Gap of the AKLT model on a decorated snub square lattice

Put a spin 5/2 on each vertex of degree 5 of the snub square lattice (the hubs), and 1 spin 1 along each edge. H sums, over neighbouring pairs, the projector on their highest total spin. Its unique ground state Ω has one spin-½ singlet on each bond. Bound the gap Δ on all large tori.

All bounds and ranges are rounded outwards (lower limits down, upper ones up).

A star is a hub with ℓ sites on each leg. Its zero-energy states are labelled by a free spin ½ at the end of each leg. Their Gram matrix is the hub's symmetrizer, with each site multiplying its leg's σᶻ by −1/3 and σˣ, σʸ by −1/3. Normalized to mean 1, it has the eigenvalues
ℓ = 1: 64/81 (×10), 80/81 (×16), 112/81 (×6)

Neighbouring stars share 2ℓ − 1 sites. Let δ be the cosine of the least nonzero angle between their zero-energy spaces, which such Gram matrices determine. The projectors P on the stars' excited states obey {P,P′} ≥ −δ(P + P′), and other pairs commute. So ΣP has a gap of at least 1 − 5δ:
ℓ | shared sites b | (1/3)ᵇ, for comparison | δ ≤ | 1 − 5δ ≥ | seconds
1 | 1 | 0.333 | 0.566 | −1.83 | 0.8

Upper bound. Act on Ω with Σ(−1)ⁱuᵢOᵢ over the spins 1 of one edge, which by symmetry gives a state orthogonal to it. On that edge and its two hubs, Ω is an unknown mixture within 25 zero-energy states, so the trial energy lies between the extreme eigenvalues of a problem of that size:
O | u | trial energy
Sᶻ | 1 | 0.146 to 0.953
S⁺ | 1 | 0.151 to 0.953

So Δ ≤ 0.953, and these stars overlap too little to prove a gap.